Weighted cluster bounds for the Kondo lattice model on the honeycomb lattice at n = 5/8

Spin-½ electrons move on an infinite two-dimensional lattice with sites A and B in each cell. Each site i also has a localized spin ½, labelled i′. Each cell's bonds, with the far end's cell offset in brackets, are A–B, B–A(1,0), B–A(0,1). Each site has three bonds.

  H = −Σ_bonds t T_ij + Σ_sites J_K S_i·S_i′,

with T_ij = Σ_σ (c†_iσ c_jσ + h.c.), n_i = n_i↑ + n_i↓ and S_i the spin at i. Here t = 1 and J_K = 1. There are n = 5/8 electrons per site, or 5/4 per cell, and e is the ground-state energy per site. How well do clusters of 2 to 6 sites, and stars, bound e from below?

Bounds are rounded outwards (lower ones down, upper ones up), and levels are rounded down unless marked “about”. Unless stated otherwise, gaps and percentages come from the printed numbers.

Single bonds. Sharing each site's terms equally among its bonds writes H as a sum of two-site operators h.
  3 per cell: h = −T_12 + (1/3)(S_1·S_1′ + S_2·S_2′). With N = 0 to 4 electrons the lowest levels are 0, −1/12 − (1/6)√43 ≥ −1.1763, −2.0248, −1/12 − (1/6)√43 ≥ −1.1763 and 0.
A bond holds N = 5/4 on average, and the cheapest mixture has N = 1 and 2, with weights 3/4 and 1/4, so e ≥ 3/2 × [3/4 × (−1.1763) + 1/4 × (−2.0248)] ≥ −2.0827.

Stars. Give each site its own terms, with μ = −0.8, and half of each of its bonds. Its neighbours then enter through a single orbital 2, with hopping ½√(Σt²).
  Σt² = 3 × 1², so h = −√0.75 T_12 + S_1·S_1′ + 0.8 n_1, with lowest levels 0, 0.025 − 0.025√1201 ≥ −0.8414, −1.1621, 0.825 − 0.025√2161 ≥ −0.3372 and 1.6 for N = 0 to 4.
So e ≥ [2 × (−1.1621) − 0.8 × 1.25]/2 = −1.6621.

Upper bounds come from trial states. Uncorrelated sites, filled at random so as to minimize just the on-site terms, have energy −0.46875. A Fermi sea among frozen local spins (hardly any net spin) gives e ≤ −1.2779. Separate strips holding 5/6 of the bonds, in matrix-product states of bond dimension 50, give e ≤ −1.2258. A gap is the distance from a lower bound to −1.2779, relative to the energy −0.46875 + 1.2779 ≈ 0.8092 gained over the uncorrelated sites.

Anderson's clusters. Averaging a ground state over the lattice's symmetries keeps its energy and gives equivalent terms equal means. All sites are equivalent. So if a cluster operator h has the same total coefficient, for each type of term, as one cell of H − μ Σ n_i, then 2e − 1.25μ = ⟨h⟩, which is at least the lowest level λ of h over all sectors of particle number and Sᶻ. Each bound has its own best μ, and a cluster's means refer to a mixture of the lowest states of h with the right density. The table gives the lower bound on e when each total is shared equally, and when the shares are optimized. Sites are named by position, so B10 is site B of cell (1,0).
row | sites | shape | bonds | largest sector | equal weights | optimized | gap | seconds
(a) | A00 B00 A01 | path | 2 | 56 | −2.0361 | −1.9265 | 80% | <0.1
(b) | A00 B00 A01 A10 | star | 3 | 346 | −1.8510 | −1.6621 | 47% | 0.2
(c) | A01 B01 A10 B10 A11 | path | 4 | 2252 | −1.8217 | −1.7285 | 56% | 2
(d) | A00 B00 A01 B01 A10 | tree | 4 | 2252 | −1.8067 | −1.6283 | 43% | 3
(e) | B00 A01 B01 A10 B10 A11 | 6-ring | 6 | 15184 | −1.5926 | −1.5926 | 39% | 22
(f) | A01 B01 A02 B10 A11 B11 | tree | 5 | 15184 | −1.7809 | −1.5686 | 36% | 42
At equal size, optimized (f) beats (e) despite having fewer bonds.

Number the sites as listed, from 1. Row (a) has bonds 12 23. Its optimized weights, at μ = −2.53, round to
  h = −3(T_12 + T_23)/2 + 0.76(S_1·S_1′ + S_3·S_3′)/2 + 1.24 S_2·S_2′ + 2.35(n_1 + n_3)/2 + 2.71 n_2.
With 0, 1, 2, … electrons the lowest levels are about 0.00, −0.689, −0.691, 0.29, 1.67, 5.26, 10.12. The proved minimum gives e ≥ [−0.6907 − 2.53 × 1.25]/2 = −1.9266. A separate certificate, not shown, has less rounded coefficients, and its own minimum over all particle numbers gives −1.9265.

Row (b) has bonds 12 23 24. Its optimized weights, at μ = −0.78, round to
  h = −3(T_12 + T_23 + T_24)/3 + 2 S_2·S_2′ + 1.56 n_2.
The levels are about 0.00, −1.70, −2.349, −2.349, −2.349, −2.349, −2.349, −0.72, 3.12. The proved minimum gives e ≥ [−2.3491 − 0.78 × 1.25]/2 ≥ −1.6621.

Row (d) has bonds 12 23 25 34. In its certificate, at μ = −1.23, h is the sum over rows of the coefficient times the average of the operators.
operators | equal share | mean at equal shares (uncertified) | optimized coefficient, rounded
T_ij, total −3:
  T_12, T_25 | 1/2 | 1.15 | −1.45
  T_23 | 1/4 | 0.99 | −1.16
  T_34 | 1/4 | 1.17 | −0.39
S_i·S_i′, total 2:
  S_1·S_1′, S_5·S_5′ | 2/5 | −0.09 | 0.15
  S_2·S_2′ | 1/5 | −0.05 | 1.64
  S_3·S_3′ | 1/5 | −0.13 | 0.19
  S_4·S_4′ | 1/5 | −0.31 | 0.02
n_i, total 2.46:
  n_1, n_5 | 2/5 | 0.42 | 0.1
  n_2 | 1/5 | 0.94 | 1.5
  n_3 | 1/5 | 0.72 | 0.66
  n_4 | 1/5 | 0.63 | 0.2
The levels are about 0.00, −1.27, −1.683, −1.719, −1.718, −1.688, −1.60, −1.12, −0.45, 1.41, 4.92. The proved minimum gives e ≥ [−1.7194 − 1.23 × 1.25]/2 ≥ −1.6285. A separate certificate with less rounded coefficients gives −1.6283. Equal weights let ⟨n_2⟩ exceed ⟨n_1⟩ by 0.52, and the optimum brings both to about 0.63.

Reweighting (d) gains 0.1784, or 34% of its gap at equal weights. By the unrounded bounds of separate runs, reweighting only n_i gives 41% of that gain, only S_i·S_i′ gives 14% and only T_ij gives 3%. Reweighting all but n_i gives 24%, all but S_i·S_i′ gives 51% and all but T_ij gives 74%.

The gap 0.3504 of (d) splits among the terms of H by the difference of their uncertified means:
term | coefficient per site | mean in the bound | in the best trial state | part of the gap
T_ij | −1.5 | 0.9911 | 0.8270 | 0.246
S_i·S_i′ | 1 | −0.1416 | −0.0374 | 0.104

Result: −1.5686 ≤ e ≤ −1.2779, a gap of 36%. The lower bound comes from row (f), by a separate certificate that is not shown.